Temple's bound with a proved gap for a 12-site piece of the triangular lattice in the Hubbard model

The sites, with one orbital each, lie on a triangular grid:

       1
 2   3   4   5   6   7
   8   9  10  11  12

The 21 nearest-neighbour bonds are 2–3–4–5–6–7, 8–9–10–11–12, 1–3, 1–4, 2–8, 3–8, 3–9, 4–9, 4–10, 5–10, 5–11, 6–11, 6–12 and 7–12. The Hamiltonian is H = −t Σ hᵢⱼ + U Σ nᵢ↑nᵢ↓, where hᵢⱼ = Σσ (c†ᵢσ cⱼσ + h.c.) hops along a bond. Here t = 1 and U = 8, so energies are in units of t.

With four electrons and total spin 1, this finite lattice model has 2,145 multiplets, with energies E₀ ≤ E₁ ≤ …. We bound E₀ from both sides, using only products of the Hamiltonian with vectors.

Bounds are rounded outwards: lower ones (including Temple's ρ) down, and upper ones (the mean energies) up. Differences and percentages come from the printed numbers.

Temple's inequality says that a state with mean energy m and variance σ² gives E₀ ≥ m − σ²/(ρ − m), provided that m < ρ ≤ E₁. It follows from ⟨(H − E₀)(H − ρ)⟩ ≥ 0. A Ritz value for E₁ is an upper bound, so it can't serve as ρ. But the repulsion is positive, so no level Eⱼ falls as U grows, and at U = 0 all are known. The one-electron levels are −3.83672, −2.94894, −1.63556, −0.77019, −0.25062, 0.37048, 0.72348, 1.19092, 1.36202, 1.64775, 2.03639 and 2.11098. Listing their occupations from the lowest up, the free triplets begin:

level | occupations | energy
E₀ | 211 | −12.25794
E₁ | 2101 | −11.39257
E₂ | 121 | −11.37016
E₃ | 21001 | −10.87300
E₄ | 1201 | −10.50479
E₅ | 210001 | −10.25190

The free E₁ gives ρ = −11.393, but at U = 8 the best trial state has m = −11.133192, which is above it. So start from E₃ ≥ −10.874 and raise U in steps, with the start and the steps planned from the numerical low spectrum up to the final U. Eⱼ ≥ x means that at most j levels lie below x, so finding i of them in a window under x leaves at most j − i below the window, there and at all larger U. Residuals verify each value to 10⁻⁴ (0.03 s in all, without the planning).

U | known | eigenvalues found below that | conclusion
2.1 | E₃ ≥ −10.874 | −10.8836 | E₂ ≥ −10.884
2.8 | E₂ ≥ −10.884 | −10.8932 | E₁ ≥ −10.894

So ρ = −10.894 is valid at U = 8, whereas such a chain from E₂ is estimated to end near −11.38. The trial states are Lanczos vectors grown from the free ground triplet, which has Σ⟨nᵢ↑nᵢ↓⟩ = 0.00312 + 0.00511 + 0.04233 + 0.05341 + 0.03178 + 0.01734 + 0.00248 + 0.01398 + 0.02521 + 0.04136 + 0.02015 + 0.00804 = 0.26431, and so m ≈ −12.25794 + 8×0.26431. The tridiagonal matrix begins with −10.14, 2.33, −2.51, −0.13, −2.85 on its diagonal and 3.53, 2.23, 4.95, 4.03 beside it. Lehmann's bound is Temple's for the vector of the same Krylov space that makes it highest. Widths are shares of the 0.990 that m gains in all.

Lanczos steps | m ≥ E₀ | σ² | ρ − m | Temple | width | Lehmann | width
0 | −10.143 | 12.4 | −0.751 | no bound | – | no bound | –
1 | −11.072 | 0.3236 | 0.178 | −12.89 | 184% | −12.86 | 181%
2 | −11.111 | 0.115 | 0.217 | −11.65 | 54% | −11.51 | 40%
3 | −11.1254 | 0.0287 | 0.2314 | −11.25 | 13% | −11.218 | 9.4%
4 | −11.130 | 0.0175 | 0.236 | −11.205 | 7.6% | −11.170 | 4.0%
6 | −11.1326 | 0.00225 | 0.2386 | −11.1421 | 0.96% | −11.1381 | 0.56%
8 | −11.1330 | 0.000738 | 0.2390 | −11.1361 | 0.31% | −11.1344 | 0.14%
10 | −11.133145 | 0.000222 | 0.239145 | −11.13408 | 0.094% | −11.13353 | 0.039%
12 | −11.133181 | 0.000052 | 0.239181 | −11.13340 | 0.022% | −11.133278 | 0.0098%
15 | −11.133192 | 0.0000077 | 0.239192 | −11.133225 | 0.0033% | −11.133207 | 0.0015%

Taking E₀ ≈ −11.133192, after three steps the upper bound is off by 0.0078 and Temple's by 0.12. The inequality allows the admixed states to sit at ρ, 0.239 above E₀, while their typical excitation energy σ²/(m − E₀) is 0.0287/0.0078 ≈ 3.7. The numerical E₁ ≈ −10.466 in place of ρ would narrow Temple's last bracket by a factor of 2.79. Temple's last bound is −11.133225, and Lehmann's best gives −11.133207 ≤ E₀ ≤ −11.133192. This triplet is nondegenerate, with the next at least 0.239192 higher.